Diffusion coefficient of an exclusion process whose hops depend on four neighbours

Each site of an infinite chain is empty (0) or holds a particle (1). Strings of adjacent sites change at these rates:
001000 ⇌ 000100: 3 both ways
001010 ⇌ 000110: 5 both ways
001011 ⇌ 000111: 2 both ways
011000 ⇌ 010100: 5 both ways
011001 ⇌ 010101: 2 both ways
011010 ⇌ 010110: 2 both ways
011011 ⇌ 010111: 3 both ways
101001 ⇌ 100101: 1 both ways
101010 ⇌ 100110: 2 both ways
111000 ⇌ 110100: 2 both ways
111010 ⇌ 110110: 3 both ways
111011 ⇌ 110111: 1 both ways
In equilibrium the sites are independent, and 0, 1 have probabilities 2/3, 1/3. Particles are conserved, so there is no gap: if nothing else is conserved, hydrodynamics predicts that a wave of small wave number k relaxes at the rate Dk². Bound the Green–Kubo coefficient D.

Bounds are rounded outwards (lower ones down, upper ones up). Percentages come from the printed bounds, and the one after “at least” is rounded down.

The density is 1/3, and the particle number's variance per site is χ = 2/9. By the Varadhan–Spohn formula, Dχ is the infimum of ΣPc(d + δG)². The sum is over the forward moves, of probability P, rate c and particle displacement d, and δG is the change in any weighted count G of local patterns. G = 0 gives Dχ ≤ (32/729)(3) + (16/729)(5) + (8/729)(2) + (16/729)(5) + (8/729)(2) + (8/729)(2) + (4/729)(3) + (8/729) + (8/729)(2) + (8/729)(2) + (4/729)(3) + (2/729) = 370/729, so D ≤ 185/81.

Upper bounds. Let N count a pattern, with * for any site. Scaling one count optimally removes b²/A, where b = ΣPc·d·δG and A = ΣPc·δG². For G = N(1*11) − N(11*1), the flux Pc splits by (d, δG) as (1, −1): 832/6561, (1, 0): 2122/6561, (1, 1): 304/6561, (1, 2): 8/729. The distinct gains from a pattern of up to 5 sites that contains no 0, alone or less its mirror image:
G | b | A | D ≤
N(1*11) | −64/2187 | 232/2187 | 2.248
N(1**11) | 16/6561 | 0.1642 | 2.284
N(1*11) − N(11*1) | −128/2187 | 1424/6561 | 2.213
N(1**11) − N(11**1) | 32/6561 | 0.1843 | 2.284
Together, N(1*11) − N(11*1), N(1*111) − N(111*1) and N(1**11) − N(11**1) have A = [[12816,2400,−1104], [2400,2960,2352], [−1104,2352,10880]]/59049 and b = (−128/2187, 0, 32/6561). The weights −A⁻¹b = (0.341, −0.341, 0.0819) remove b·A⁻¹b, and give D ≤ 2.197.

Lower bounds. Take other reversible rates a, of either sign, on the same moves, such that forward minus backward rates in a window equal h(window less its last site) − h(window less its first). Then ΣPa·δG = 0 for every G, and Cauchy–Schwarz gives Dχ ≥ (ΣPad)²/Σ(Pa²/c).
With each rule padded to 6 sites, take a = 2 for 001000→000100, 5 for 001010→000110, 2 for 001011→000111, 5 for 011000→010100, 3 for 011001→010101, 7 for 011010→010110, 4 for 011011→010111, −2 for 101001→100101, 3 for 101010→100110, 2 for 111000→110100, 4 for 111010→110110, 1 for 111011→110111. Then h = 2[**1**] − 2[**1*1] + 3[**11*] − [**111] + 2[*1**1] − 5[*1*1*] + [*1*11] + 3[*11**] − [*111*] + 2[1**1*] − 2[1*1**] + [11*1*] − [111**], where brackets test a pattern. So Dχ ≥ (14/27)²/(1738/2187), and D ≥ 1.522.

Optimizing over all patterns, or all such rates, within a window:
sites | independent choices of a | D ≥ | D ≤ | seconds
2 | – | – | 2.284 | <0.01
3 | – | – | 2.284 | <0.01
4 | – | – | 2.213 | <0.01
5 | – | – | 2.197 | 0.01
6 | 2 | 1.522 | 2.115 | 0.05
7 | – | – | 2.089 | 0.2
8 | 3 | 1.630 | 2.074 | 0.6
10 | 11 | 1.914 | – | 1

So 1.914 ≤ D ≤ 2.074, a width of 7.7% of the upper bound. The uncorrelated estimate G = 0 is too high by at least 10%. With the same rates at other densities (a on 8 sites, G on 7):
density | bound from G = 0 | D ≥ | D ≤
1/19 | 2.893 | 2.830 | 2.872
1/7 | 2.700 | 2.360 | 2.597
3/5 | 1.743 | 1.220 | 1.633
9/11 | 1.342 | 1.141 | 1.298